Beyond T2 with three-electron density matrices: HNSi, (6e, 5o)

The model geometry is linear, with these bond lengths in Å: Si–N 1.56; N–H 1.01. H is the Coulomb Hamiltonian of 6 electrons in the 5 natural orbitals of a ¹A₁ CASSCF/cc-pVDZ solution, with 8 inner orbitals (6 a₁, 1 b₁, 1 b₂) kept full. This finite model is defined by its integrals in double precision, and its lower bounds say nothing about the continuum.

Orbitals (C2v labels; main atomic weights):
1 (a₁): σ on Si; Si 3s 70%, Si 3p 23%
2 (b₁), 3 (b₂): π(Si–N); N 2p 72%, Si 3p 27%
4 (b₁), 5 (b₂): π*(Si–N); Si 3p 67%, N 2p 28%

The determinant Φ with occupations |22200⟩ lies at −343.9315 hartree. E is H's lowest singlet eigenvalue, in millihartree (mEh) from there, and −E will be called the correlation energy. How much of the gap that the two-electron conditions leave do the four three-electron conditions close, and which of them matter?

Energy bounds are rounded outwards (lower ones down, upper ones up). The gaps and percentages that follow come from the printed numbers, and are rounded up where marked ≤.

⟨H⟩ is linear in the one- and two-electron density matrices (the moments), so its minimum under conditions that every state obeys is a lower bound, here certified in interval arithmetic. The minimizing moments are called the optimum. With annihilators a, occupations n = a†a and their total N, ⟨B†B⟩ ≥ 0 for any linear combination B of monomials aa (D), a†a† (Q) or a†a (G). For aaa (T1) or a†aa (T2), the three-electron terms cancel in ⟨B†B + BB†⟩ ≥ 0. The moments are spin-invariant, and obey the sum rules ⟨X(N − 6)⟩ = ⟨XS_z⟩ = 0 for X = 1 or a†a.

Full CI (18 ¹A₁ functions) gives a state Ψ with the leading weights |22200⟩ 0.937, |21111⟩ 0.024, |20220⟩ 0.017, |22002⟩ 0.017, |02220⟩ 0.0017, |02202⟩ 0.0017. Ψ proves E ≤ −70.7608 and is numerically exact, so a lower bound's gap to that is its own slack. With two-electron moments alone:
conditions | E ≥ | gap | gap over −E | seconds
DQG | −74.11 | 3.3492 | 4.7% | 0.04
DQG+T1 | −72.94 | 2.1792 | 3.1% | 0.07
DQG+T1+T2 | −71.451 | 0.6902 | 0.98% | 0.2

T1 and T2 each ask only that a sum of two squares be positive. With three-electron moments as further unknowns, each square can be held positive alone: ⟨B†B⟩ ≥ 0 for B of type aaa (D3) and a†a†a† (Q3), which add up to T1, and a†aa (E3) and a†a†a (F3), which add up to T2. The sum rules, now also with X = a†a†aa, tie the 20 electron triples to the 15 pairs. The unknowns grow from 70 to 317, and the new conditions are matrices of these sizes, by spatial symmetry.
operators | a₁ | a₂ | b₁ | b₂
D3, Q3, spin 1/2 | 8 | 8 | 12 | 12
D3, Q3, spin 3/2 | 2 | 4 | 2 | 2
E3, F3, spin 1/2 | 25 | 24 | 38 | 38
E3, F3, spin 3/2 | 10 | 12 | 14 | 14

Each line below adds some of them to DQG+T1+T2. An eigenvalue is the least value of a condition's mean square over B with coefficients of norm 1, and the last column has those below −10⁻⁵ of the conditions left out, at the optimum found. That optimum is uncertified. Its three-electron moments do not enter ⟨H⟩ and need not be unique, so one violated inequality can sometimes be mended at no cost, even where the whole condition cannot.
added | E ≥ | gap over −E | share of the DQG+T1+T2 gap closed | seconds | eigenvalues
D3 and Q3 | −71.401 | 0.90% | 7.2% | 0.2 | E3 −0.0032, F3 −0.0035
E3 | −70.7817 | 0.030% | 97% | 0.3 | Q3 −0.00037, F3 −0.00059
F3 | −70.7609 | ≤ 0.00015% | 99.99% | 0.3 | –
E3 and F3 | −70.7609 | ≤ 0.00015% | 99.99% | 0.3 | –
all four | −70.7609 | ≤ 0.00015% | 99.99% | 0.4 | –

With D3 and Q3, the optimum violates F3, for example on orbitals 2, 3 [π(Si–N)] and 4, 5 [π*(Si–N)]. Take B₁ = a†₄↑a†₅↓a₃↓, B₂ = a†₄↑a†₅↑a₃↑ and B₃ = a†₂↓a†₄↑a₄↓.
rounded mean of | Ψ | optimum
B₁†B₁ = n₃↓(1−n₄↑)(1−n₅↓) = n₃↓ − n₃↓n₄↑ − n₃↓n₅↓ + n₃↓n₄↑n₅↓ | 0.94465 | 0.94316
B₂†B₂ = n₃↑(1−n₄↑)(1−n₅↑) | 0.94081 | 0.93915
B₃†B₃ = (1−n₂↓)(1−n₄↑)n₄↓ | 0.01149 | 0.01152
B₁†B₂ = −(1−n₄↑)a†₃↓a†₅↑a₅↓a₃↑ | 0.00532 | 0.00496
B₁†B₃ = −(1−n₄↑)a†₂↓a†₃↓a₅↓a₄↓ | −0.05901 | −0.06104
B₂†B₃ = −(1−n₄↑)a†₂↓a†₃↑a₅↑a₄↓ | −0.08415 | −0.08602
For B = 2B₁ + 3B₂ + 30B₃, the last column gives ⟨B†B⟩ = 4×0.94316 + 9×0.93915 + 900×0.01152 + 12×0.00496 − 120×0.06104 − 180×0.08602 = −0.15589, against 0.42253 in Ψ. T2 lets this pass, because the optimum's ⟨BB†⟩ is about 9.8, which makes up for it. Imposing this 3×3 block alone gives E ≥ −71.381, closing 3.1% of the gap of that rung.

With E3, the optimum violates F3, for example on orbitals 1 [σ on Si], 2 [π(Si–N)] and 4 [π*(Si–N)]. Take B₁ = a†₁↑a†₄↑a₂↓ and B₂ = a†₁↑a†₂↑a₂↓.
rounded mean of | Ψ | optimum
B₁†B₁ = (1−n₁↑)n₂↓(1−n₄↑) = n₂↓ − n₁↑n₂↓ − n₂↓n₄↑ + n₁↑n₂↓n₄↑ | 0.001655 | 0.001666
B₂†B₂ = (1−n₁↑)(1−n₂↑)n₂↓ | 0.000037 | 0.000010
B₁†B₂ = −(1−n₁↑)n₂↓a†₂↑a₄↑ | 0.000247 | 0.000253
In the last column the cross term's size exceeds the Cauchy–Schwarz limit √(0.001666×0.000010) = 0.000129. For B = B₁ − 5B₂, ⟨B†B⟩ = 0.001666 + 25×0.000010 − 10×0.000253 = −0.000614, against 0.000110 in Ψ. T2 lets this pass, because the optimum's ⟨BB†⟩ is about 0.30, which makes up for it. Imposing this 2×2 block alone gives E ≥ −70.7808, closing 4.3% of the gap of that rung.

The optima can be compared with Ψ. In this selection, n with no arrow counts both spins, and S is an orbital's spin.
rounded mean of | Ψ | all four | DQG+T1+T2 | DQG
n₁ | 1.993 | 1.993 | 1.993 | 1.989
n₂, n₃ | 1.939 | 1.939 | 1.937 | 1.933
n₄, n₅ | 0.065 | 0.065 | 0.067 | 0.072
a†₄↑a†₄↓a₂↓a₂↑ | −0.129 | −0.129 | −0.131 | −0.137
a†₄↑a†₄↓a₁↓a₁↑ | −0.040 | −0.040 | −0.041 | −0.051
a†₅↑a†₅↓a₂↓a₂↑ | −0.016 | −0.016 | −0.015 | −0.011
S₂·S₄ | −0.016 | −0.016 | −0.016 | −0.016
S₂·S₃ | −0.007 | −0.007 | −0.007 | −0.009

So −70.7609 ≤ E ≤ −70.7608. The three-electron conditions close the gap to 0.0001 mEh, for 2.0 times the run time.